Density-matrix conditions for a nine-site piece of the triangular lattice in the Hubbard model

The sites, with one orbital each, lie on a triangular grid:

 1   2   3   4
       5   6   7   8
                 9

The 13 nearest-neighbour bonds are 1–2–3–4, 5–6–7–8–9, 2–5, 3–5, 3–6, 4–6, 4–7 and 7–9. The Hamiltonian is H = −t Σ hᵢⱼ + U Σ nᵢ↑nᵢ↓, where hᵢⱼ = Σσ (c†ᵢσ cⱼσ + h.c.) hops along a bond. Here t = 1 and U = 6, so energies are in units of t.

We bound E₀, the lowest energy of this finite lattice model with 11 electrons and any spin, by minimizing ⟨H⟩ under conditions that every two-electron density matrix obeys. The dual solutions are verified in interval arithmetic.

Bounds are rounded outwards (lower ones down, upper ones up). Gaps, gains and their percentages come from the printed numbers.

The one-electron levels are −3.299, −2.075, −1.032, −0.113, 0.600, 1, 1.258, 1.625 and 2.037, so 11 free electrons leave an open shell, with one in the orbital at 1. The best determinant found gives E₀ ≤ 5.990 and a Lanczos vector of spin 1/2 over 10,584 determinants gives E₀ ≤ 5.056, a correlation energy of 0.934.

Averaged over spin rotations and the symmetry (8↔9), the one- and two-electron density matrices have 1218 distinct entries, which fix ⟨H⟩ and are tied by ⟨Σnᵢ⟩ = 11 and ⟨c†c(Σnᵢ − 11)⟩ = 0. Condition D asks for ⟨A†A⟩ ≥ 0 for every combination A of products cc, which gives blocks of 45 singlet and 36 triplet pairs. Alone, it lets all 55 electron pairs take the ground state of two electrons with the one-body terms divided by 10. That energy is at least −0.5684 for a singlet and −0.5375 for a triplet, so E₀ ≥ 55×(−0.5684) = −31.2620. This puts 9.28 electrons in one orbital.

Q does the same for c†c†, and G for c†c less a constant, with 81 charge and 81 spin operators. T1 and T2 ask for ⟨A†A + AA†⟩ ≥ 0 with A made of ccc or of c†cc, in which three-electron terms cancel. Here their terms lie on at most two sites or on one of the 19 connected triples. Symmetry splits the blocks further.

conditions | largest block | seconds | E₀ ≥ | gap/correlation energy
DQ | 37 | 1.3 | 3.117 | 208%
DG | 65 | 2.1 | 2.662 | 256%
DQG | 65 | 2.4 | 4.445 | 65%
DQG + T1 | 90 | 2.7 | 4.577 | 51%
DQG + T2 terms within a bond | 77 | 2.3 | 4.484 | 61%
DQG + T2 terms on any two sites | 179 | 3.6 | 4.586 | 50%
DQG + T1 + T2 | 278 | 11 | 4.782 | 29%
DQG at Sᶻ = ½, without the spin average | 129 | 20 | 4.491 | 60%

The optima found violate the missing conditions by these lowest eigenvalues, for A with a unit vector of coefficients over distinct products of spin orbitals.

optimum | Q (singlet, triplet) | G (charge, spin) | T1 (spin ½, 3/2) | T2 (spin ½, 3/2)
D | −4.2, −4.2 | −13, −42 | −3.9, −3.6 | −30, −30
DQ | imposed | −0.37, −0.41 | −0.12, −0.067 | −0.47, −0.42
DG | −0.20, −0.058 | imposed | −0.13, ≥ 0 | −0.20, −0.10
DQG | imposed | imposed | −0.042, ≥ 0 | −0.059, −0.027
DQG + T1 | imposed | imposed | imposed | −0.033, −0.025

A most violated T2 operator at the DQG optimum has 2%, 77% and 21% of its weight on one, two and three sites. Of the 0.337 that T1 and T2 gain together, T1 alone brings 39% and T2 within bonds 12%. Taking one block out of DQG lowers its unrounded bound by 1.569 for Q's singlets, 0.287 for G's spin block, 0.126 for D's singlets, 0.050 for Q's triplets and 0.038 for G's charge block, and by under 0.001 for D's triplets. Some of the uncertified optimal moments compare with the symmetry-averaged trial state's as follows.

moment | DQ | DQG | all five | trial state
⟨n₁⟩ | 1.268 | 1.209 | 1.203 | 1.168
⟨n₂⟩ | 1.210 | 1.236 | 1.229 | 1.218
⟨n₃⟩ | 1.240 | 1.222 | 1.217 | 1.228
⟨n₄⟩ | 1.233 | 1.210 | 1.206 | 1.200
⟨n₅⟩ | 1.233 | 1.216 | 1.223 | 1.233
⟨n₁↑n₁↓⟩ | 0.271 | 0.218 | 0.219 | 0.186
⟨n₂↑n₂↓⟩ | 0.222 | 0.266 | 0.271 | 0.266
⟨n₃↑n₃↓⟩ | 0.249 | 0.242 | 0.248 | 0.266
⟨n₄↑n₄↓⟩ | 0.240 | 0.226 | 0.227 | 0.225
⟨n₅↑n₅↓⟩ | 0.240 | 0.233 | 0.244 | 0.257
⟨h₁₂⟩ | 1.221 | 1.013 | 1.022 | 1.044
⟨h₂₃⟩ | 0.750 | 0.650 | 0.710 | 0.710
⟨h₂₅⟩ | 0.610 | 0.666 | 0.641 | 0.617
⟨h₃₄⟩ | 1.073 | 0.794 | 0.793 | 0.845
⟨h₃₅⟩ | 0.482 | 0.482 | 0.492 | 0.514
⟨S₁·S₂⟩ | −0.620 | −0.294 | −0.323 | −0.360
⟨S₂·S₃⟩ | −0.186 | −0.095 | −0.092 | −0.074
⟨S₂·S₅⟩ | −0.102 | −0.087 | −0.053 | −0.026
⟨S₃·S₄⟩ | −0.493 | −0.206 | −0.232 | −0.286
natural occupation 5 | 1.795 | 1.435 | 1.447 | 1.496
natural occupation 6 | 0.817 | 0.897 | 0.960 | 1.000
natural occupation 7 | 0.442 | 0.710 | 0.580 | 0.505

As U varies, the first three rungs give these lower bounds.

U | best determinant | trial spin | E₀ ≤ | DQ | DG | DQG | last gap/correlation energy
−4 | −25.688 | 1/2 | −26.611 | −93.544 | −28.133 | −27.825 | 132%
1 | −7.557 | 1/2 | −7.678 | −7.966 | −7.791 | −7.705 | 22%
2 | −4.355 | 1/2 | −4.783 | −5.510 | −5.189 | −4.893 | 26%
4 | 1.183 | 1/2 | 0.391 | −1.082 | −0.915 | 0.017 | 47%
8 | 10.370 | 1/2 | 9.459 | 7.231 | 5.877 | 8.679 | 86%
16 | 26.578 | 1/2 | 26.131 | 23.424 | 17.226 | 25.042 | 244%